Ground state of 20 particles with the Yukawa repulsion exp(−r)/r on an oblate spheroid

20 identical classical particles lie on the spheroid ρ² + (z/0.5)² = 1 (ρ is the distance from the z axis). Each of the 190 pairs adds v = exp(−r)/r, with r the straight-line distance. Enclose the lowest energy E₀ over all configurations.

Bounds are rounded outwards (lower ones down, upper ones up). Gaps come from the printed bounds, and shares of the gap are rounded so that they add up.

The tangent in r² at r = 1.45 gives v ≥ 0.35994 − 0.094256r² (rounded outwards). All points lie in a ball of squared radius 1, so Σ_pairs r² ≤ 400, and E₀ ≥ 30.6. A regular 20-gon at ρ = 1 has the distances 0.313, 0.618, 0.908, 1.176, 1.414, 1.618, 1.782, 1.902, 1.975, 2. Unrounded, they give v = 2.338, 0.8721, 0.4442, 0.2625, 0.1719, 0.1225, 0.09444, 0.07847, 0.07022, 0.06767, so E₀ ≤ 89.8.

The best of 600 numerical descents (point group D4), with its particles grouped by place on the meridian, and with distances and energies from the unrounded positions:
particles | ρ | z | azimuths φ (°) | nearest r | Σv within
4 | 0.536 | 0.422 | 52 142 232 322 | 0.665 | 3.117
12 | 1 | −0.05 to 0.05 | 0 30 60 90 120 150 180 210 240 270 300 330 | 0.52 | 22.751
4 | 0.536 | −0.422 | 8 98 188 278 | 0.665 | 3.117
Pairs between rows add 16.752 (1 with 2), 5.008 (1 with 3), 16.752 (2 with 3). The total, verified and rounded up, gives E₀ ≤ 67.497.

Let K(x, x′) = Σ_m K_m(s, s′) cos m(φ − φ′), s being the place on the meridian. If each K_m is a positive semidefinite form in a few functions of s, then Σ_ij K, with i = j included, is a sum of squares. Subtracting it and sharing the one-body terms among the pairs gives E₀ ≥ 190 min [v − 2K(x, x′) + W(x) + W(x′)] with W = −K(x, x)/19. With functions adapted to the trial configuration above, a semidefinite program picks K at sampled positions, and the minimum is then bounded rigorously on small cells that cover all positions. Its dual, the relaxed optimum, is a pair distribution that no configuration need have. The table gives its (uncertified) particle count and mean z in zones cut midway between the rows above. Gaps are relative to 20a|v′(a)| = 34.7, with a = 0.521 the median nearest distance.
functions for m = 0, 1, … | relaxed optimum | lower bound | gap | seconds
4 2 1 1 | 1.25 at 0.49, 17.48 at ≈0, 1.27 at −0.49 | 55.2 | 35% | 4.0
5 3 3 1 1 1 | 2.6 at 0.45, 14.81 at ≈0, 2.59 at −0.45 | 64.00 | 10% | 4.4
7 5 4 4 3 2 1 1 | 3.73 at 0.42, 12.53 at ≈0, 3.74 at −0.42 | 66.693 | 2.3% | 6.4
10 8 7 6 5 4 4 3 2 1 1 1 | 4.12 at 0.42, 11.76 at ≈0, 4.12 at −0.42 | 67.436 | 0.18% | 9.8
13 11 10 9 8 7 7 6 5 4 3 3 2 2 1 1 | 4.16 at 0.42, 11.68 at ≈0, 4.16 at −0.42 | 67.461 | 0.10% | 17

A harmonic costs nothing on a thin ring where its own sum vanishes. On the trial's largest row, the unrounded angles give Σ_ij cos m(φ − φ′) = 0, 0, 0, 0.004, 0, 0, 0, 0.02, 0, 0, 0, 143.93, 0, 0 for m = 1 to 14. Of the best kernel's gap of 0.036 (with shares from unrounded values), 27% is the trial's Σ_ij K, led by m = 0 (24%). Passing from sampled positions to whole cells loses 49%, and the rest is pairs above the minimum.

The number n of particles with |z| < 0.5 cos(5π/16) ≈ 0.278 is 12 in the trial and 11.68 in the best kernel's relaxed optimum. Once n is fixed, pairs with two, one or no particles there can have separate minima. For n = 12 a new kernel gives 66 × 0.358362 + 96 × 0.355059 + 28 × 0.347245 ≥ 67.460. One more kernel is made for n = 0 to 11 together and one for n = 13 to 20 together (49 s in all), and each n takes the best bound from any kernel, the earlier ones included:
n | E, at least
0 to 9 | 67.729
10 | 67.614
11 | 67.493
12 | 67.461
13 | 67.582
14 | 67.699
15 to 20 | 67.801
Bounds above 67.497 rule out all but n = 11 and 12 for a ground state. In all, 67.461 ≤ E₀ ≤ 67.497, a gap of 0.10% against the tangent's 106%.